Testing a 2-RDM bound against second-order perturbation theory: 8 electrons in 6 orbitals of the singlet [CH]OC#C

The singlet C₃H₂O (SMILES [CH]OC#C, with its heavy atoms numbered from the left). Bond lengths in Å: C3–C4 1.20. We keep 8 electrons in 6 localized RHF/6-31G* orbitals, and freeze the other 20. Filled in the mean field: 1 = sp(O), 2 = p(O), 3 = sp(C1), 4 = π(C3–C4). Empty: 5 = p(C1), 6 = π*(C3–C4).

H = Σ h_pq E_pq + ½ Σ (pq|rs)(E_pq E_rs − δ_qr E_ps), where E_pq = a_p†a_q + b_p†b_q, and a and b annihilate up and down electrons. Our bounds are for this finite model, defined by these rounded integrals, with h_pq = h_qp, (pq|rs) = (qp|rs) = (rs|pq) and all others zero. Repulsion integrals under 2 were replaced by their mean field. All energies are in millihartree.
h11 = −4036, h22 = −3776, h33 = −2710, h44 = −2280, h55 = −2737, h66 = −2032, h13 = −56, h24 = −107, h25 = 297, h26 = 250, h45 = 66, h46 = −324, h56 = −95
(11|11) = 882, (11|22) = 661, (11|33) = 303, (11|44) = 252, (11|55) = 382, (11|66) = 294, (22|22) = 685, (22|33) = 334, (22|44) = 262, (22|55) = 429, (22|66) = 303, (33|33) = 660, (33|44) = 163, (33|55) = 530, (33|66) = 173, (44|44) = 491, (44|55) = 194, (44|66) = 487, (55|55) = 577, (55|66) = 210, (66|66) = 513
(12|12) = 61, (15|15) = 14, (16|16) = 6, (23|23) = 7, (24|24) = 5, (25|25) = 80, (26|26) = 27, (35|35) = 71, (45|45) = 4, (46|46) = 133, (56|56) = 5
(11|13) = −3, (11|24) = 10, (11|25) = −137, (11|26) = −87, (11|45) = −9, (11|46) = 65, (11|56) = 42, (22|13) = 2, (22|24) = 11, (22|25) = −116, (22|26) = −84, (22|45) = −13, (22|46) = 69, (22|56) = 40, (33|13) = −7, (33|24) = −5, (33|25) = 71, (33|26) = −27, (33|45) = −28, (33|46) = 27, (33|56) = 8, (44|24) = 4, (44|25) = −28, (44|26) = 35, (44|45) = 21, (44|46) = 2, (44|56) = −11, (55|13) = −3, (55|24) = −3, (55|25) = 53, (55|26) = −40, (55|45) = −29, (55|46) = 36, (55|56) = 14, (66|24) = 8, (66|25) = −40, (66|26) = 31, (66|45) = 19, (66|46) = 13, (66|56) = −8
(12|15) = −28, (12|16) = −16, (12|35) = 6, (15|16) = 8, (15|35) = −8, (16|35) = −2, (23|34) = −2, (23|35) = 20, (24|25) = −6, (24|26) = 2, (24|46) = 22, (24|56) = 2, (25|26) = 22, (25|45) = −7, (25|46) = −12, (25|56) = −13, (26|45) = 4, (26|46) = −4, (26|56) = −11, (34|35) = −5, (45|46) = −10, (45|56) = −2, (46|56) = 13

To see why a bound on the energy E of the lowest singlet is loose, we weaken the correlation. Let F = Σ ε_p n_p, where ε is the diagonal of the Fock matrix, and replace H by F + λ(H − F). Does the bound get the energy right to second order in λ, and which conditions make it do so? The variational 2-RDM (two-electron reduced density matrix) lower bound, or bootstrap, is a semidefinite program. Its unknowns are the one- and two-body moments (expectation values), and it minimizes ⟨H⟩ under conditions that the true state meets. The moments that it finds, the minimizer, need not be those of any state. They can be taken real, and averaged over spin rotations and the changes of orbitals' signs that leave H unchanged. We start with the sum rules ⟨N⟩ = 8, ⟨E_pq N⟩ = 8⟨E_pq⟩ and ⟨S²⟩ = 0, and with ⟨O†O⟩ ≥ 0 for every O that removes two electrons (the P condition), adds two (Q) or moves one (G). At each step we try further conditions, shortlist them by their results, and from that list keep the cheapest that gains at least half as much as the best, as λ → 0 when we aim at weak coupling and otherwise at λ = 1.

For orbital 1, say, α1 = a1†a1, β1 = b1†b1, α1′ = 1 − α1, n1 = E11, m1 = 2 − n1, S1 is its spin, and z1, s1 and d1 project on zero, single and double occupation. A configuration lists the number of electrons in each orbital. The upper bound comes from a trial state, here the lowest singlet eigenvector, at −15171.331. Its main configurations, with their weights rounded down, are 222200 94.8%, 222002 2.4%, 220220 1.8%, 202220 0.38%, 121220 0.09%, 222011 0.08%. Numbers are computed in floating point unless they are called proved. Proved bounds are rounded outwards. Unproved energies and gains can be off by 1 in their last digit, as we round them so that they add up. Working uses the printed numbers, an expectation value given without working uses the unrounded moments, and a 0 may be a small number rounded.

The ε_p = h_pp + Σ_i [2(pp|ii) − (pi|pi)], summed over filled i, are −783, −650, −457, −440, 164 and 316. The mean-field determinant has ⟨H⟩ = −15132.
Second-order perturbation theory lowers the energy by λ² times the sum over excitations of a squared matrix element divided by the rise in F. That is 133²/1512 ≈ 11.70 for 44→66, 71²/1242 ≈ 4.06 for 33→55, 80²/1628 ≈ 3.93 for 22→55, 2·22²/1780 ≈ 0.54 for 22→56, 4(12² − (−12)·4 + 4²)/1570 ≈ 0.53 for 24→56, 27²/1932 ≈ 0.38 for 22→66, 2·10²/1360 ≈ 0.15 for 44→56, 14²/1894 ≈ 0.10 for 11→55 and 0.31 for the rest, which add up to 21.70.

At λ = 1, ½ and ¼, the lowest singlet's energy less the determinant's, divided by λ², is −39.331, −27.621 and −24.243. The gaps that P, Q and G leave, divided by λ², are 1.253, 0.674 and 0.583. Their limit as λ → 0 comes from another semidefinite program, for the first- and second-order changes in the moments, and is 0.544. It isn't zero, so P, Q and G get even the second-order energy wrong.

Step 1. We aim at weak coupling, and look at λ = ¼, with the lowest eigenvector there as the trial state. We show a few of the moments, rounded, in units of 10⁻⁶. We mostly pick ones that differ a lot from the trial state's, or that a test below depends on.
moment | meaning | trial state | minimizer
z2 | p(O) empty | 200 | 223
m2n6 | holes in p(O) times electrons in π*(C3–C4) | 120 | 376
m4n5 | holes in π(C3–C4) times electrons in p(C1) | 59 | 515
n5n6 | electrons in p(C1) times electrons in π*(C3–C4) | 60 | 538
S2·S5 | spin correlation of p(O) and p(C1) | −16 | −14
E24E65 | electrons from π(C3–C4) to p(O) and from p(C1) to π*(C3–C4) | 93 | −125
E62E54 | electrons from p(O) to π*(C3–C4) and from π(C3–C4) to p(C1) | −6862 | −13403
Against the trial state, the minimizer changes the terms of H that move no electrons by +0.036. Among the others, it saves most on moving two electrons from p(O) and π(C3–C4) to p(C1) and π*(C3–C4) (−0.020), then a pair from p(O) to p(C1) (−0.018), then a pair from p(O) to π*(C3–C4) (−0.018).
With K = n5 + n6 electrons excited, ⟨K(K − 1)⟩/⟨K⟩ would be 1 for double excitations alone. It is 1.00 in the trial state and 1.42 in the minimizer, whose excitations come in larger bunches.

To leading order, a double excitation's probability is the square of its amplitude, the moment that moves two electrons from given filled to given empty spin orbitals. So the sum of those squares, divided by half the number of excited electrons, should be at most 1 to that order. It is 0.997 in the trial state and 1.031 in the minimizer, which gets more amplitude than it pays for in excited electrons.

To find the numbered tests, we scan thousands of simple inequalities at the minimizer, and pick a few that it breaks, favouring short ones with a large estimated gain.

(1) An odd number of electrons in p(C1) leaves a net spin. With Y = n5 − 1 and T = 2 S2 + S5, Y + 2Tz is odd, so its square is at least 1, and averaging over rotations gives 3Y² + 4T² ≥ 3.
⟨Y²⟩ = ⟨1 − n5 + 2 d5⟩ = 999954
⟨T²⟩ = ⟨3 s2 + ¾ s5 + 4 S2·S5⟩ = 20
⟨3Y² + 4T² − 3⟩ = 3(999954) + 4(20) − 3000000 = −58, which is impossible. The trial state gives 109.

Erdahl's T1 condition is ⟨O†O + OO†⟩ ≥ 0 for any sum O of products of three annihilators. The three-body terms cancel.
(2) This tests the amplitude for moving two electrons from π(C3–C4) and p(C1) to p(O) and π*(C3–C4) with the T1 operators u = a2a4b6, v = b2a4a6 and w = a4b4a5, writing (u,v) for ⟨u†v + vu†⟩.
(u,u) = ⟨α2α4β6 + α2′α4′β6′⟩ = ⟨½ n6 + ¼ m2m4 − ¼ m2n6 − ¼ m4n6 + ⅓ S2·S4 − ⅓ S2·S6 − ⅓ S4·S6⟩ = ½(1327) + ¼(308) − ¼(376) − ¼(2566) + ⅓(3) − ⅓(0) − ⅓(−16) ≈ 11.3
(v,v) = ⟨β2α4α6 + β2′α4′α6′⟩ = ⟨½ n6 + ¼ m2m4 − ¼ m2n6 − ¼ m4n6 − ⅓ S2·S4 − ⅓ S2·S6 + ⅓ S4·S6⟩ = ½(1327) + ¼(308) − ¼(376) − ¼(2566) − ⅓(3) − ⅓(0) + ⅓(−16) ≈ −1.3, which is already impossible
(w,w) = ⟨α4β4α5 + α4′β4′α5′⟩ = ⟨½ n5 + z4 − ½ m4n5⟩ = ½(1029) + 637 − ½(515) = 894
(u,v) = ⟨−a2†b6†b2a6⟩ = ⟨⅔ S2·S6⟩ = ⅔(0) = 0
(u,w) = ⟨a2†b6†b4a5⟩ = ⟨⅙ E24E65 + ⅓ E64E25⟩ = ⅙(−125) + ⅓(−395) = −152.5
(v,w) = ⟨−a6†b2†b4a5⟩ = ⟨−⅓ E24E65 − ⅙ E64E25⟩ = −⅓(−125) − ⅙(−395) = 107.5
For O = 4u − 4v + w, (O,O) = 16(11.3) + 16(−1.3) + 894 − 32(0) + 8(−152.5) − 8(107.5) = −1026, which is impossible. The trial state gives 564.

T2 is like T1, but for products of a creator followed by two annihilators. T2′ extends T2 by letting each of its two squares add its own single annihilators, on any of the same orbitals, to O. Braces limit O to some orbitals. Three sets in braces give the orbitals for each of O's three factors. Doublet or quartet limits O to that spin.
A condition's cost is its number of Lagrange multipliers: one for an equation or inequality, and r(r + 1)/2 for each spin block with r rows, which makes 2034 for P, Q and G.
Several candidates are chosen in advance, with each factor on all the filled or all the empty orbitals. They include two blocks of T2′ that we already expect, together, to get the second order right. To search for good orbitals for another condition, we estimate the gains of many choices at the λ that we look at, solve with up to three of the most promising, and list the best at that λ. Other candidates may just take the orbitals of a numbered test. In all we solve with 16 conditions, and list 12.
condition | cost | gap/λ² at 1 | at ½ | at ¼ | as λ → 0
(2) with any coefficients | 6 | 1.252 | 0.573 | 0.445 | 0.417
(1) for every choice of orbitals | 30 | 1.253 | 0.673 | 0.576 | 0.536
T2 on {1,2,3,4}†{5,6}{5,6} | 146 | 1.253 | 0.674 | 0.583 | 0.544
quartet T2 on {2,4,6}†{2,5,6}{4,5,6} | 171 | 0.745 | 0.053 | 0.016 | 0.011
quartet T1 | 210 | 1.253 | 0.674 | 0.583 | 0.544
T2′ on {1,2,3,4}†{5,6}{5,6} | 416 | 1.157 | 0.387 | 0.196 | 0.091
T2 on {2,4,6} | 423 | 1.106 | 0.429 | 0.345 | 0.316
T2 on {5,6}†{1,2,3,4}{5,6} | 664 | 1.088 | 0.436 | 0.281 | 0.227
T2′ on {2,4,5,6}†{2,6}{4,6} | 744 | 0.584 | 0.110 | 0.054 | 0.037
T2′ on {5,6}†{1,2,3,4}{1,2,3,4} | 1068 | 1.162 | 0.381 | 0.183 | 0.053
T2′ on {1,2,3,4}†{5,6}{5,6} plus T2′ on {5,6}†{1,2,3,4}{1,2,3,4} | 1484 | 1.083 | 0.317 | 0.133 | 0.000
T2 on {1,2,3,4}†{1,2,3,4}{5,6} | 2608 | 0.983 | 0.271 | 0.094 | 0.046
The cheapest that gets the second order right, to these digits, is T2′ on {1,2,3,4}†{5,6}{5,6} plus T2′ on {5,6}†{1,2,3,4}{1,2,3,4}. We keep quartet T2 on {2,4,6}†{2,5,6}{4,5,6}.

Step 2. We aim at full strength, and look at λ = 1. The unit is now 10⁻⁴.
moment | meaning | trial state | minimizer
m2m3 | holes in p(O) times holes in sp(C1) | 1 | 42
m4n6 | holes in π(C3–C4) times electrons in π*(C3–C4) | 1018 | 1042
n5n6 | electrons in p(C1) times electrons in π*(C3–C4) | 46 | 132
E52² | a pair from p(O) to p(C1) | −1249 | −1300
E62² | a pair from p(O) to π*(C3–C4) | −262 | −396
Against the trial state, the minimizer changes the terms of H that move no electrons by +1.36. Among the others, it saves most on moving a pair from p(O) to p(C1) (−0.41), then a pair from p(O) to π*(C3–C4) (−0.36), then two electrons from p(O) and π(C3–C4) to p(C1) and π*(C3–C4) (−0.21).

(3) An odd number of electrons in π(C3–C4), p(C1) and π*(C3–C4) leaves a net spin. With Y = m4 + n5 − n6 − 1 and T = S4 + S5 + S6, Y + 2Tz is odd, so 3Y² + 4T² ≥ 3.
⟨Y²⟩ = ⟨1 − m4 − n5 + 3 n6 + 2 z4 + 2 d5 + 2 d6 + 2 m4n5 − 2 m4n6 − 2 n5n6⟩ = 10000 − 537 − 544 + 3(553) + 2(258) + 2(251) + 2(255) + 2(89) − 2(1042) − 2(132) = 9936
⟨T²⟩ = ⟨¾ s4 + ¾ s5 + ¾ s6 + 2 S4·S5 + 2 S4·S6 + 2 S5·S6⟩ = ¾(20) + ¾(43) + ¾(43) + 2(−7) + 2(−2) + 2(−18) = 25.5
⟨3Y² + 4T² − 3⟩ = 3(9936) + 4(25.5) − 30000 = −90, which is impossible. The trial state gives 123.

(4) This tests the amplitude for moving an electron from p(C1) to π*(C3–C4) with the T2 operators u = b5†a4a6, v = b3†a3a4 and w = b5†a5a6.
(u,u) = ⟨α4β5′α6 + α4′β5α6′⟩ = ⟨½ n6 + ¼ m4n5 − ¼ m4n6 − ¼ n5n6 + ⅓ S4·S5 + ⅓ S4·S6 + ⅓ S5·S6⟩ = ½(553) + ¼(89) − ¼(1042) − ¼(132) + ⅓(−7) + ⅓(−2) + ⅓(−18) = −3.75, which is already impossible
(v,v) = ⟨α3β3′α4 + α3′β3α4′⟩ = ⟨½ m3 − z3 + ⅔ S3·S4⟩ = ½(421) − 195 + ⅔(−5) ≈ 12.2
(w,w) = ⟨α5β5′α6 + α5′β5α6′⟩ = ⟨½ n5 − d5 + ⅔ S5·S6⟩ = ½(544) − 251 + ⅔(−18) = 9
(u,v) = ⟨a6†b3†b5a3⟩ = ⟨−⅙ E65m3 + ⅓ E63E35⟩ = −⅙(−41) + ⅓(−41) ≈ −6.8
(u,w) = ⟨−a5†a4β5 + a5†a4α6⟩ = ⟨−½ E54n5 + ⅙ E54n6 − ⅙ E64E56⟩ = −½(6) + ⅙(1) − ⅙(3) ≈ −3.3
(v,w) = 0
For O = 3u + v + w, (O,O) = 9(−3.75) + 12.2 + 9 + 6(−6.8) + 6(−3.3) + 2(0) ≈ −73, which is impossible. The trial state gives 53.

We can ask that a few orbitals have a positive reduced density matrix, with only the electron numbers and spins that the other orbitals can complete. Its higher moments are new unknowns, shared with any other condition on those orbitals.
We solve with 9 conditions, and list 8.
condition | cost | gap/λ² at 1 | at ½ | at ¼ | as λ → 0
density matrix of {4,5,6} | 91 | 0.621 | 0.048 | 0.014 | 0.009
T1 on {1,2,3,4}{5,6}{5,6} | 146 | 0.745 | 0.053 | 0.016 | 0.011
T2 on {3,5}†{3,6}{4,5} | 172 | 0.686 | 0.053 | 0.016 | 0.011
T1 on {2,6}{2,4,5}{4,5,6} | 181 | 0.370 | 0.047 | 0.016 | 0.011
density matrices of {2,3,5}, {2,4,5}, {2,4,6} and {4,5,6} | 364 | 0.309 | 0.029 | 0.006 | 0.002
T2′ on {1,2,3,4}†{5,6}{5,6} | 416 | 0.735 | 0.048 | 0.013 | 0.006
doublet T2 on {2,4,5,6}†{4,6}{2,4,5,6} | 1176 | 0.403 | 0.028 | 0.008 | 0.007
T2 on {1,2,3,4}†{1,2,3,4}{5,6} | 2608 | 0.686 | 0.051 | 0.015 | 0.008
We keep T1 on {2,6}{2,4,5}{4,5,6}.

Step 3. We aim at full strength, and look at λ = 1.
moment | meaning | trial state | minimizer
m3n6 | holes in sp(C1) times electrons in π*(C3–C4) | 21 | 71
n5n6 | electrons in p(C1) times electrons in π*(C3–C4) | 46 | 108
E52 | an electron from p(O) to p(C1) | 309 | 319
E54n5 | an electron from π(C3–C4) to p(C1), times electrons in p(C1) | 0 | 7
E62E54 | electrons from p(O) to π*(C3–C4) and from π(C3–C4) to p(C1) | −385 | −501
Against the trial state, the minimizer changes the terms of H that move no electrons by +0.81. Among the others, it saves most on moving two electrons from p(O) and π(C3–C4) to p(C1) and π*(C3–C4) (−0.17), then an electron from p(O) to p(C1) (−0.16), then a pair from sp(C1) to p(C1) (−0.14).

(5) This tests the amplitude for moving an electron from π(C3–C4) to p(C1) with the T2 operators u = b5†a4a6, v = b5†a5a6 and w = b2†a4a5.
(u,u) = ⟨α4β5′α6 + α4′β5α6′⟩ = ⟨½ n6 + ¼ m4n5 − ¼ m4n6 − ¼ n5n6 + ⅓ S4·S5 + ⅓ S4·S6 + ⅓ S5·S6⟩ = 0
(v,v) = ⟨α5β5′α6 + α5′β5α6′⟩ = ⟨½ n5 − d5 + ⅔ S5·S6⟩ = 8
(w,w) = ⟨β2′α4α5 + β2α4′α5′⟩ = ⟨½ m4 − ¼ m2m4 + ¼ m2n5 − ¼ m4n5 + ⅓ S2·S4 + ⅓ S2·S5 + ⅓ S4·S5⟩ = 286
(u,v) = ⟨−a5†a4β5 + a5†a4α6⟩ = ⟨−½ E54n5 + ⅙ E54n6 − ⅙ E64E56⟩ = −4
(u,w) = ⟨−a5†b5†b2a6⟩ = ⟨−½ E52E56⟩ = −14
(v,w) = ⟨a6†b2†b5a4⟩ = ⟨⅙ E24E65 + ⅓ E64E25⟩ = −33
For O = 9u + 6v + w, (O,O) = 81(0) + 36(8) + 286 + 108(−4) + 18(−14) + 12(−33) = −506, which is impossible. The trial state gives 420.

We solve with 9 conditions, and list 7.
condition | cost | gap/λ² at 1 | at ½ | at ¼ | as λ → 0
T2 on {2,5}†{4,5}{5,6} | 126 | 0.334 | 0.042 | 0.015 | 0.011
T2′ on {1,2,3,4}†{5,6}{5,6} | 416 | 0.358 | 0.040 | 0.013 | 0.006
density matrix of {2,4,5,6} | 507 | 0.056 | 0.009 | 0.002 | 0.001
T2 on {5,6}†{1,2,3,4}{5,6} | 664 | 0.332 | 0.045 | 0.015 | 0.011
T2′ on {5,6}†{1,2,3,4}{1,2,3,4} | 1068 | 0.336 | 0.045 | 0.014 | 0.005
T2 on {2,4,5,6}†{3,6}{2,4,5,6} | 2236 | 0.229 | 0.029 | 0.011 | 0.010
all of T1 | 2695 | 0.195 | 0.021 | 0.007 | 0.005
We keep the density matrix of {2,4,5,6}.

At λ = 1 the gap is now 0.056, and the error in the second-order energy has gone from 0.544 to 0.001. Leaving out each addition in turn would lose 0.000, 0.000 and 0.314 at λ = 1. For comparison, P, Q and G would leave 0.263 with all of T1 at a cost of 2695, or 0.004 with all of T2′ at a cost of 30201.

For the conditions that we kept, the Lagrange multipliers write H as a constant plus terms with nonnegative expectation values (a sum-of-squares certificate, too long to print). Rounding them and the trial state, checking in exact arithmetic and rounding the result outwards proves −15171.388 ≤ E ≤ −15171.331.
Evaluating the certificate in the trial state shows where the remaining gap is, rounded so as to add up: 0.001 in P, 0.019 in Q, 0.024 in G and 0.012 in the density matrix of {2,4,5,6}. The other conditions have under 0.001 each.